Raising a lower bound with cutting planes, one fixed square at a time: one V–F σ bond and one lone pair of VF₄⁺

VF₄⁺, tetrahedral at the metal. Bond lengths in Å: V–F4 1.77. We keep 4 electrons in 3 localized RHF/def2-SVP orbitals, and freeze the other 54. Filled in the mean field: 1 = σ(V–F4), 2 = p(F2). Empty: 3 = σ*(V–F4).

Let a_p and b_p remove an up and a down electron from orbital p, and E_pq = a_p†a_q + b_p†b_q. Then H = Σ h_pq E_pq + ½ Σ (pq|rs) (E_pq E_rs − δ_qr E_ps) is defined by these rounded integrals, with h_pq = h_qp and (pq|rs) = (qp|rs) = (rs|pq). Any others are set to zero. That can drop small repulsion integrals, apart from their mean field, which we add to h. With that and the rounding, this H is only a model of the active space. Energies are in millihartree.
h11 = −2443, h22 = −2257, h33 = −1740, h13 = 74, h23 = −37
(11|11) = 801, (11|22) = 221, (11|33) = 472, (22|22) = 835, (22|33) = 291, (33|33) = 563
(13|13) = 125, (23|23) = 17
(11|12) = 9, (11|13) = −144, (11|23) = −25, (22|13) = 36, (22|23) = 76, (33|12) = −9, (33|13) = 66, (33|23) = −32
(12|13) = −10, (12|23) = 2, (13|23) = −7

E₀ is the lowest energy of this finite-basis H for 4 electrons with total spin 0. ⟨H⟩ is linear in the moments γ_pq = ⟨E_pq⟩ and Γ(pq|rs) = ⟨E_pq E_rs⟩ − δ_qr γ_ps, the spin-free one- and two-electron reduced density matrices (RDMs). As H is real, we can take the state to be real, with γ_pq = γ_qp and Γ(pq|rs) = Γ(rs|pq) = Γ(qp|sr). Minimizing ⟨H⟩ over all values of the moments that meet a chosen set of necessary conditions is a semidefinite program, and gives a lower bound (the variational 2-RDM method, or bootstrap).

Our operators are the excitations E_pq, the triplet excitations M_pq = √6 b_p†a_q, the singlet pairs S_pq = b_q a_p + b_p a_q, the triplet pairs T_pq = √6 a_q a_p, the hole pairs S† and T†, and c_p = √2 a_p and c†. The square roots only clear fractions. Averaging a state over all directions of its spin leaves γ and Γ unchanged, so we always do so, for trial states too. Then γ and Γ determine the averages of our operators' products. Normal ordering gives
⟨E_pq†E_rs⟩ = δ_pr γ_qs + Γ(qp|rs)
⟨M_pq†M_rs⟩ = 3δ_pr γ_qs − Γ(qp|rs) − 2Γ(qs|rp)
⟨S_pq†S_rs⟩ = Γ(pr|qs) + Γ(ps|qr)
For holes, add 2δ_pq w_rs + 2δ_rs w_pq − δ_ps w_rq − δ_rq w_ps to each Γ(pq|rs), where w = δ − γ.

The N-representability conditions that we impose are:
- Sum rules, two for the number of electrons and one for the total spin: R = Σ γ_pp − 4, R_pq = Σ_r Γ(pq|rr) − 3γ_pq and V_pq = Σ_r Γ(pr|rq) are zero.
- Box bounds: 0 ≤ γ_pp ≤ 2, 0 ≤ Γ(pp|qq) ≤ 4, and any other γ is within ±1 and Γ within ±2.
- ⟨A†A⟩ ≥ 0 for each single operator A above.
- The square O†O has ⟨O†O⟩ ≥ 0 for every real combination O of the operators in a chosen basis, so that their moment matrix ⟨A†B⟩ is positive semidefinite. It has a block for each type of operator, and the constant 1 counts as type E. Complete blocks give the P (S, T), Q (S†, T†) and G (E, M) conditions. With only two holes, Q alone would already be exact.

This H is small enough to diagonalize, so we do that first. To make a trial state, we take the main kets of the exact lowest state, and optimize and round their amplitudes. This trial state, which we don't normalize, gives an upper bound. In its kets, pq creates the singlet pair a_p†b_q† + a_q†b_p†, and pp creates a_p†b_p†.
ψ = 100|11 22⟩ − 10|22 33⟩ + 3|13 22⟩ − |11 33⟩ − |12 33⟩
Its energy is U ≈ −6892.445, and its correlation energy, counted from its first ket, is 12.4. The orbitals hold 1.98, 2.00 and 0.02 electrons. By the gap we mean U minus the lower bound, and by a gain or loss a rise or fall of the lower bound. We also solve with complete blocks beforehand, and use that bound and E₀ to judge our progress and decide when to stop.

We start with the operators that come nearest to annihilating ψ, those whose ⟨A†A⟩ in ψ is under 0.1 times its average over all states with this number and spin:
Block E: E12, E13, E21, E23, E33
Block M: all but M31 and M32
Block S: S13, S23, S33
Block S†: all but S33†
Block T: T13, T23
Block c: c3
Block c†: c1†, c2†
The bound is then −7194.

Instead of enlarging the basis, we now add cutting planes: single conditions ⟨O†O⟩ ≥ 0, in which O has up to 4 terms with fixed coefficients. The most violated cut on a few operators is the lowest eigenvector of their moment matrix at the minimizer. We also try 1 − θ times that matrix plus θ times the trial state's, which favours an O that nearly annihilates ψ. The eigenvectors are scaled and rounded to integers.

If the square averages to −v at the minimizer and to s in ψ, then moving the minimizer a fraction v/(v + s) of the way to ψ satisfies the cut. So its gain has the ceiling gap × v/(v + s). At each step we search all the operators, in the basis or not, for small sets that give a violated cut, and shortlist up to ten by cheap estimates that use ψ. We make their cuts for θ = 0, 0.5, 0.8 and 0.95, and discard any that the minimizer satisfies. We try the rest by solving again, and keep the best. Those that we show or work through are picked afterwards: the winner, and a random sample that favours cuts from the same set. Choices are made before rounding, and ties or very near ties are broken arbitrarily. Gains, losses and computed bounds follow from the rounded gaps, so a very small gain or loss shows as zero. Moments, matrix entries, weights and other diagnostics are each rounded from unrounded values, so they can disagree in the last digits, or show as zero when small. Numbers are computed in floating point unless they are called proved. Proved bounds are rounded outwards, and the windows between them come from the printed numbers, as do percentages. By the minimizer we mean the optimal moments, taken near their analytic centre if they aren't unique.

The dual solution is a certificate: it writes ⟨H⟩ as the bound plus nonnegative terms, such as weighted squares. A term's slack is its value in ψ, so the slacks add up to the gap and show where the bound, or ψ, falls short. In a tight certificate, an operator's square can therefore have a large weight only if the operator nearly annihilates ψ. A certificate's split into squares isn't unique, so squares that we quote in different places can come from different splits.

Step 1. The gap is 302. We try 28 cuts, and show 7.
Terms with most slack, taking at most one from each block: 125(2 + Γ(13|13)) has 225.
The minimizer has Γ(13|13) = −2 (−0.20 in ψ; coefficient 125 in ⟨H⟩, counting every term with this moment). For A = M13 and B = M31,
⟨A†A⟩ = 3γ33 − 2Γ(11|33) − Γ(13|31) = 0
⟨A†B⟩ = −3Γ(13|13) = 6, ⟨B†B⟩ = 3γ11 − 2Γ(11|33) − Γ(13|31) = 6
In ψ, these entries are 0.06; 0.59, 5.93.
θ | O | ⟨O†O⟩ | in ψ | ceiling | gain
0 | 2A − B | −18 | 3.8 | 249 | 188
0.8 | 3A − B | −30 | 2.9 | 275 | 209
0.95 | 6A − B | −66 | 1.0 | 297 | 230
0.5 | 3 S33 + S11 − S12 + S22 | −62 | 7.4 | 270 | 76
0 | 2 S33 + S11 | −12 | 2.5 | 250 | 188
0 | S11† − S12† + S22† + S33† | −20 | 3.1 | 261 | 73
0.8 | 3 S11† + S33† | −20 | 1.9 | 276 | 209
We keep the square of 6 M13 − M31. To see why M13 and M31 go together, note that M13|22 33⟩ = −M31|11 22⟩. These kets have amplitudes −10 and 100 in ψ, so they cancel in M13 − 0.1 M31. Its square averages to 0.00059 in ψ, against 0.060 for M13 alone.

Step 2. The gap is 72.4. We try 18 cuts, and show 7.
Slack in each block or other part of the certificate, leaving out any that rounds to zero: box bounds 64, single operators 2, E 1, M 1, cuts 3, S† 1.
The minimizer has Γ(13|23) = 2 (0.02 in ψ; coefficient −14 in ⟨H⟩) and Γ(23|23) = −2 (−0.02 in ψ; coefficient 17 in ⟨H⟩). For A = M23, B = M31 and C = M32,
⟨A†A⟩ = 3γ33 − 2Γ(22|33) − Γ(23|32) = 0
⟨A†B⟩ = −3Γ(13|23) = −6, ⟨B†B⟩ = 3γ11 − 2Γ(11|33) − Γ(13|31) = 6
⟨A†C⟩ = −3Γ(23|23) = 6, ⟨B†C⟩ = 3γ12 − 2Γ(12|33) − Γ(13|32) = 0, ⟨C†C⟩ = 3γ22 − 2Γ(22|33) − Γ(23|32) = 6
In ψ, these entries are 0.0012; −0.059, 5.93; 0.06, 0, 5.93.
θ | O | ⟨O†O⟩ | in ψ | ceiling | gain
0 | 2A + B − C | −36 | 11 | 55 | 42.0
0.8 | 4A + B − C | −84 | 11 | 64 | 49.0
0.95 | 13A + B − C | −300 | 9.0 | 70 | 53.9
0.95 | 7 M23 − 6 M13 + M31 − M32 | −234 | 5.1 | 71 | 42.0
0.5 | M13 − M23 + M32 | −18 | 5.8 | 55 | 42.0
0.5 | 2 S33 − S12 + S22 | −26 | 5.8 | 59 | 45.5
0.95 | 7 S12† − 7 S22† − S33† | −108 | 2.9 | 71 | 54.0
We keep the square of 7 S12† − 7 S22† − S33†. Since S22† puts an electron into the nearly full p(F2), it nearly annihilates ψ, and its square averages to only 0.0004 there.

Step 3. The gap is 18.39. We try 29 cuts, and show 6.
Slack by part: box bounds 8.7, single operators 2.2, E 0.4, M 0.6, cuts 4.8, S 0.2, S† 1.0, T 0.2, c 0.1, c† 0.2.
Terms with most slack: 3.0(2 + Γ(23|23)) has 5.9; the square of M13 − 0.17 M31 with weight 125 has 3.4; the square of S12† − S22† − 0.14 S33† with weight 25 has 1.5.
The minimizer has Γ(23|23) = −2 (−0.02 in ψ; coefficient 17 in ⟨H⟩). For A = E23 and B = E32,
⟨A†A⟩ = γ33 + Γ(23|32) = 0
⟨A†B⟩ = Γ(23|23) = −2, ⟨B†B⟩ = γ22 + Γ(23|32) = 2
In ψ, these entries are 0.00; −0.02, 1.98.
θ | O | ⟨O†O⟩ | in ψ | ceiling | gain
0 | 2A + B | −6.0 | 1.9 | 14.0 | 4.50
0.8 | 4A + B | −14 | 1.8 | 16.3 | 5.25
0.95 | 13A + B | −50 | 1.5 | 17.9 | 5.77
0 | 2 M23 − M32 | −18 | 5.7 | 14.0 | 4.50
0 | 2 S33 + S12 + S22 | −25 | 6.1 | 14.8 | 4.66
0.5 | 2 S33 + S22 | −12 | 4.0 | 13.8 | 4.50
We keep the square of 13 E23 + E32. Since E23 puts an electron into the nearly full p(F2), it nearly annihilates ψ, and its square averages to only 0.0004 there.

Step 4. The gap is 12.62. We try 13 cuts, and show 7.
Slack by part: box bounds 2.7, single operators 2.2, E 0.4, cuts 5.0, M 0.6, S 0.2, S† 1.0, T 0.2, c 0.1, c† 0.2.
The minimizer has γ23 = 1 (0.00 in ψ; coefficient −74 in ⟨H⟩) and Γ(22|23) = 1 (0.00 in ψ; coefficient 152 in ⟨H⟩). For A = E23 and B = E22,
⟨A†A⟩ = γ33 + Γ(23|32) = 0
⟨A†B⟩ = γ23 + Γ(22|23) = 2, ⟨B†B⟩ = γ22 + Γ(22|22) = 4
In ψ, these entries are 0.0004; 0.0012, 4.00.
θ | O | ⟨O†O⟩ | in ψ | ceiling | gain
0 | 2A − B | −4.0 | 4.0 | 6.3 | 1.00
0.5 | 4A − B | −12 | 4.0 | 9.5 | 1.50
0.8 | 8A − B | −28 | 4.0 | 11.0 | 1.75
0.95 | 28A − B | −108 | 4.2 | 12.1 | 1.93
0.5 | 2 E23 − 1 | −3.0 | 1.0 | 9.5 | 1.50
0 | 10 M13 − M31 | −4.0 | 0.06 | 12.4 | 8.33
0.8 | 4 M22 − 4 M33 + M32 | −42 | 6.0 | 11.0 | 1.75
We keep the square of 10 M13 − M31.

Step 5. The gap is 4.29. We try 19 cuts, and show 5.
Slack by part: box bounds 2.07, single operators 0.21, E 0.04, cuts 1.76, M 0.05, S 0.03, S† 0.10, T 0.01, c 0.01, c† 0.01.
Terms with most slack: the square of S12† − S22† − 0.14 S33† with weight 24 has 1.5; 1.0(1 − γ23) has 1.0; 0.49(2 − Γ(11|23)) has 1.0.
The minimizer has γ23 = 1 (0.00 in ψ; coefficient −74 in ⟨H⟩). For A = E23 and B = 1,
⟨A†A⟩ = γ33 + Γ(23|32) = 0
⟨A†B⟩ = γ23 = 1, ⟨B†B⟩ = 1
In ψ, these entries are 0.0004; 0.00, 1.
θ | O | ⟨O†O⟩ | in ψ | ceiling | gain
0 | 2A − 1 | −3.0 | 1.0 | 3.2 | 1.50
0.8 | 4A − 1 | −7.0 | 1.0 | 3.8 | 1.75
0.95 | 14A − 1 | −27 | 1.1 | 4.1 | 1.93
0 | 3 M22 − 3 M33 + 2 M32 | −48 | 24 | 2.86 | 1.34
0.5 | 4 c2† + c3† | −6.0 | 2.0 | 3.2 | 1.50
We keep the square of 14 E23 − 1.

Step 6. The gap is 2.358. We try 16 cuts, and show 6.
Slack by part: box bounds 0.07, single operators 0.20, E 0.04, cuts 1.84, M 0.05, S 0.02, S† 0.11, T 0.01, c 0.01, c† 0.01.
Terms with most slack: the square of S12† − S22† − 0.14 S33† with weight 24 has 1.5.
The minimizer has γ11 = 2 (1.978 in ψ). For A = S11†, B = S22† and C = S33†,
⟨A†A⟩ = 4 − 4γ11 + 2Γ(11|11) = 0
⟨A†B⟩ = 2Γ(12|12) = 0, ⟨B†B⟩ = 4 − 4γ22 + 2Γ(22|22) = 0
⟨A†C⟩ = 2Γ(13|13) = −0.20, ⟨B†C⟩ = 2Γ(23|23) = −0.154, ⟨C†C⟩ = 4 − 4γ33 + 2Γ(33|33) = 4
In ψ, these entries are 0.0395; 0.00395, 0.0004; −0.395, −0.0395, 3.95.
θ | O | ⟨O†O⟩ | in ψ | ceiling | gain
0 | 10A + 8B + C | −2.5 | 0.03 | 2.33 | 0.231
0.5 | 9A + 9B + C | −2.4 | <0.01 | 2.36 | 0.198
0.8 | 10B + 9A + C | −2.7 | 0 | 2.36 | 0.201
0.5 | 33 E23 + E32 | −3.1 | 1.1 | 1.74 | 0.140
0 | 9 S11† + 7 S22† − 6 S12† + S33† | −3.3 | <0.01 | 2.36 | 1.947
0.8 | 40 S22† + S33† | −8.3 | 1.4 | 2.02 | 0.156
We keep the square of 9 S11† + 7 S22† − 6 S12† + S33†. Note that S11†|22 33⟩ = S33†|11 22⟩. These kets have amplitudes −10 and 100 in ψ, so they cancel in S11† + 0.1 S33†. Its square averages to 0 in ψ, against 0.040 for S11† alone.

Step 7. The gap is 0.411. We try 19 cuts, and show 6.
Terms with most slack: the square of M13 − 0.1 M31 with weight 173 has 0.10; the square of S12† − 0.73 S13† + 0.59 S11† − 0.56 S22† + … with weight 45 has 0.08; the square of E23 − 0.07 with weight 14 has 0.08.
The minimizer has γ11 = 2 (1.978 in ψ). For A = S11†, B = S22† and C = S33†,
⟨A†A⟩ = 4 − 4γ11 + 2Γ(11|11) = 0
⟨A†B⟩ = 2Γ(12|12) = 0, ⟨B†B⟩ = 4 − 4γ22 + 2Γ(22|22) = 0
⟨A†C⟩ = 2Γ(13|13) = −0.20, ⟨B†C⟩ = 2Γ(23|23) = −0.154, ⟨C†C⟩ = 4 − 4γ33 + 2Γ(33|33) = 4
In ψ, these entries are 0.0395; 0.00395, 0.0004; −0.395, −0.0395, 3.95.
θ | O | ⟨O†O⟩ | in ψ | ceiling | gain
0 | 10A + 8B + C | −2.5 | 0.03 | 0.41 | 0.051
0.5 | 9A + 9B + C | −2.4 | <0.01 | 0.41 | 0.043
0.8 | 10B + 9A + C | −2.7 | 0 | 0.41 | 0.044
0 | 11 E13 + 8 E23 + E31 | −1.4 | 0.44 | 0.31 | 0.045
0.95 | 12 M23 + 11 M13 − M31 | −5.9 | <0.01 | 0.41 | 0.046
0 | 11 S11† + 8 S12† + S33† | −2.7 | <0.01 | 0.41 | 0.048
We keep the square of 10 S11† + 8 S22† + S33†.

Step 8. The gap is 0.360. We try 11 cuts, and show 7.
Slack by part: box bounds 0.001, single operators 0.004, E 0.006, cuts 0.180, M 0.085, S 0.002, S† 0.080, T 0.001, c† 0.001.
The minimizer has γ11 = 2 (1.978 in ψ). For A = S11† and B = S33†,
⟨A†A⟩ = 4 − 4γ11 + 2Γ(11|11) = 0
⟨A†B⟩ = 2Γ(13|13) = −0.2000, ⟨B†B⟩ = 4 − 4γ33 + 2Γ(33|33) = 4
In ψ, these entries are 0.03952; −0.3952, 3.952.
θ | O | ⟨O†O⟩ | in ψ | ceiling | gain
0 | 17A + B | −2.8 | 1.9 | 0.214 | 0.007
0.5 | 12A + B | −0.80 | 0.16 | 0.30 | 0.014
0.8 | 11A + B | −0.40 | 0.040 | 0.33 | 0.044
0.95 | 31A + 3B | −1.2 | 0.04 | 0.35 | 0.217
0.5 | 40 E23 − 1 | −1.9 | 1.6 | 0.195 | 0.012
0 | 40 E23 − E22 | −1.7 | 4.5 | 0.099 | 0.021
0 | 40 S23† + S33† | −1.7 | 4.0 | 0.107 | 0.021
We keep the square of 31 S11† + 3 S33†.

Step 9. The gap is 0.143. We try 19 cuts, and show 9.
The minimizer has Γ(13|13) = −0.26 (−0.20 in ψ; coefficient 125 in ⟨H⟩) and Γ(11|11) = 1.960 (1.976 in ψ). For A = S11†, B = S23† and C = S33†,
⟨A†A⟩ = 4 − 4γ11 + 2Γ(11|11) = 0.06443
⟨A†B⟩ = 2Γ(12|13) = −0.00029, ⟨B†B⟩ = 2 − γ22 − γ33 + Γ(22|33) + Γ(23|32) = 0
⟨A†C⟩ = 2Γ(13|13) = −0.5225, ⟨B†C⟩ = −2γ23 + 2Γ(23|33) = −0.0816, ⟨C†C⟩ = 4 − 4γ33 + 2Γ(33|33) = 3.919
In ψ, these entries are 0.0395; 0, 0; −0.395, 0, 3.95.
θ | O | ⟨O†O⟩ | in ψ | ceiling | gain
0 | 6A + 5B + C | −0.86 | 0.63 | 0.083 | 0.047
0.5 | 8A + 7B + C | −1.5 | 0.16 | 0.129 | 0.092
0.8 | 9A + 8B + C | −1.6 | 0.04 | 0.140 | 0.090
0.95 | 10A + 9B + C | −1.6 | 0 | 0.143 | 0.080
0.5 | 14 E21 + 7 E13 + E31 | −0.72 | 0.45 | 0.088 | 0.047
0 | 15 M13 − 2 M31 | −1.5 | 1.6 | 0.069 | 0.013
0.95 | 13 M13 − 12 M33 − M31 | −5.7 | 0.12 | 0.140 | 0.000
0.5 | 9 S11† + S33† | −0.27 | 0.040 | 0.125 | 0.032
0 | 39 S23† + S33† | −2.4 | 4.0 | 0.054 | 0.031
We keep the square of 8 S11† + 7 S23† + S33†.

With 9 cuts, the bound is −6892.496 and the gap is 0.051. We stop here, because the gap meets our target of 0.088. We did try 16 more cuts, which would have gained up to 0.009, but we leave them out. These are the cuts' weights in the final certificate, and what each is now worth:
step | gain when added | weight now | loss if removed now
1 | 230 | 0 | 0.000
2 | 54.0 | 0 | 0.000
3 | 5.77 | 0 | 0.000
4 | 8.33 | 0.16 | 0.006
5 | 1.93 | 0 | 0.000
6 | 1.947 | 0.58 | 1.678
7 | 0.051 | 0.021 | 0.033
8 | 0.217 | 0.25 | 0.295
9 | 0.092 | 0.071 | 0.092
Putting the cuts' terms into the basis instead (4 more operators), so that the solver can choose the coefficients, leaves a gap of 0.029.

Completing every block, which gives all of P, Q and G, would leave a gap of 0.029. Adding the T1 and T2 conditions as well, ⟨O†O + OO†⟩ ≥ 0 for every cubic O, would leave 0.029.

For a proof in whole numbers, we take the conditions that we chose, and leave out operators or split blocks wherever that loses little. We then search for whole numbers near their sum-of-squares certificate for 1000⟨H⟩, by lattice reduction and simulated annealing, having found nothing good enough for 40⟨H⟩, 100⟨H⟩ or 400⟨H⟩. Each Gram matrix Z below is given by its lower triangle. It is positive semidefinite, since in Gaussian elimination every pivot is positive, and so Σ Z_AB ⟨A†B⟩ ≥ 0.

S12†: 392769
S22†: 25486 351980
S13†: −1002 1000 317187
S23†: −14000 54497 −7000 185774
S11†: 36982 −38409 −105000 −8976 42976
Pivots: 392769, 350326, 317181, 176349, 52

Single squares, with |O|² = O†O: 175|10 M13 − M31|² + 583|9 S11† + 7 S22† − 6 S12† + S33†|² + 21|10 S11† + 8 S22† + S33†|² + 243|31 S11† + 3 S33†|² + 71|8 S11† + 7 S23† + S33†|²
Sum rules: −547772 R − 52224 R11 − 4000 R12 + 100000 R13 − 140533 R22 − 47992 R23 + 242280 R33 − 208008 V11 + 32000 V13 − 205749 V22 − 17996 V23 + 33496 V33
Subtract the averages of all these from 1000⟨H⟩. For example, these coefficients of 1000⟨H⟩ split as follows:
γ13: 148000 = 448000 (S†) − 300000 (sum rules)
Γ(11|13): −288000 = −420000 (S†) + 132000 (sum rules)
Γ(13|13): 125000 = 124996 (single squares) + 4 (remainder)
Γ(13|22): 72000 = −28000 (S†) + 100000 (sum rules)
Γ(13|33): 132000 = 132000 (sum rules)
Γ(23|23): 17000 = 16996 (single squares) + 4 (remainder)
Γ(23|32): 17000 = 3479 (single squares) + 185774 (S†) − 172253 (sum rules)
The remainder is −6891958 − 17γ11 − 253γ22 − 4γ23 − 4Γ(11|23) + 107Γ(11|33) + 4Γ(13|13) − 8Γ(13|23) + 4Γ(23|23), which by the box bounds is at least −6892542.
So E₀ ≥ −6892542/1000. The computed bound was −6892.496, so this shorter proof gives up 0.046.

With the trial state, we have proved −6892.542 ≤ E₀ ≤ −6892.444, a window of 0.098, or 0.79% of ψ's correlation energy. Our earlier diagonalization gave E₀ ≈ −6892.474, so the lower bound is off by 0.068 and the upper by 0.030.